Tsirelson's bound for a Bell operator with 2 + 2 observables

Hermitian operators Aᵢ on one system and Bⱼ on another all square to 1. Let E₀ be the least mean of H over all such operators and all states. Does the bound for numbers ±1 still hold?
  (a) H = A₁(B₁ + 2B₂) + A₂(2B₁ − B₂)
  (b) H = A₁(B₁ + 2B₂) + A₂(B₁ − B₂)
  (c) H = A₁(B₁ + B₂) + A₂(B₁ − B₂)
  (d) H = A₁(B₁ + 3B₂) + A₂(3B₁ − B₂)

Bounds are rounded outwards (lower ones down, upper ones up). Percentages come from the rounded numbers as printed.

(a) Write H = Σ AᵢCᵢ. With numbers ±1, the best A's give −Σ|Cᵢ|, and B₁ = 1 loses nothing. The signs of the B's give Σ|Cᵢ| = 4 for ++, 4 for +−. So classically H ≥ −4.

For operators, with braces for anticommutators,
  C₁² = 5 + 2{B₁, B₂}
  C₂² = 5 − 2{B₁, B₂}
Weights are chosen roughly in proportion to 1/√⟨Cᵢ²⟩ at a numerical minimum of ⟨H⟩. The anticommutators cancel or fit into squares: W = C₁² + C₂² = 10. As ⟨AᵢCᵢ⟩² ≤ ⟨Cᵢ²⟩, Cauchy–Schwarz gives ⟨H⟩² ≤ (1 + 1)·10 = 20, and E₀ ≥ −2√5 ≥ −4.4722.

In a singlet, spin components along unit vectors a and b have the mean product −a·b, so an Aᵢ along Cᵢ gives minus its length. With Pauli matrices Z and X, take B₁ = Z, B₂ = X. Then
  C₁ = Z + 2X, of length √5
  C₂ = 2Z − X, of length √5
and ⟨H⟩ = −2√5 ≤ −4.4721, which breaks the classical bound. The bounds meet, so E₀ = −2√5 ≈ −4.4721.

(b) The signs of the B's give Σ|Cᵢ| = 3 for ++, 3 for +−. So classically H ≥ −3.

For operators,
  C₁² = 5 + 2{B₁, B₂}
  C₂² = 2 − {B₁, B₂}
Then W = C₁² + 2C₂² = 9. So ⟨H⟩² ≤ (1 + 1/2)·9 = 27/2, and E₀ ≥ −3√6/2 ≥ −3.6743.

Take B₁ = Z, B₂ = (5/13)Z + (12/13)X. Then
  C₁ = (23/13)Z + (24/13)X, of length √1105/13
  C₂ = (8/13)Z − (12/13)X, of length 4√13/13
and ⟨H⟩ ≤ −3.6664, which breaks the classical bound.

Hence −3.6743 ≤ E₀ ≤ −3.6664, a gap of 1.2% of the trial state's violation of the classical bound (3.6664 − 3 = 0.6664).

(c) The signs of the B's give Σ|Cᵢ| = 2 for ++, 2 for +−. So classically H ≥ −2.

For operators,
  C₁² = 2 + {B₁, B₂}
  C₂² = 2 − {B₁, B₂}
Then W = C₁² + C₂² = 4. So ⟨H⟩² ≤ (1 + 1)·4 = 8, and E₀ ≥ −2√2 ≥ −2.8285.

Take B₁ = Z, B₂ = X. Then
  C₁ = Z + X, of length √2
  C₂ = Z − X, of length √2
and ⟨H⟩ = −2√2 ≤ −2.8284, which breaks the classical bound. The bounds meet, so E₀ = −2√2 ≈ −2.8284.

(d) The signs of the B's give Σ|Cᵢ| = 6 for ++, 6 for +−. So classically H ≥ −6.

For operators,
  C₁² = 10 + 3{B₁, B₂}
  C₂² = 10 − 3{B₁, B₂}
Then W = C₁² + C₂² = 20. So ⟨H⟩² ≤ (1 + 1)·20 = 40, and E₀ ≥ −2√10 ≥ −6.3246.

Take B₁ = Z, B₂ = X. Then
  C₁ = Z + 3X, of length √10
  C₂ = 3Z − X, of length √10
and ⟨H⟩ = −2√10 ≤ −6.3245, which breaks the classical bound. The bounds meet, so E₀ = −2√10 ≈ −6.3246.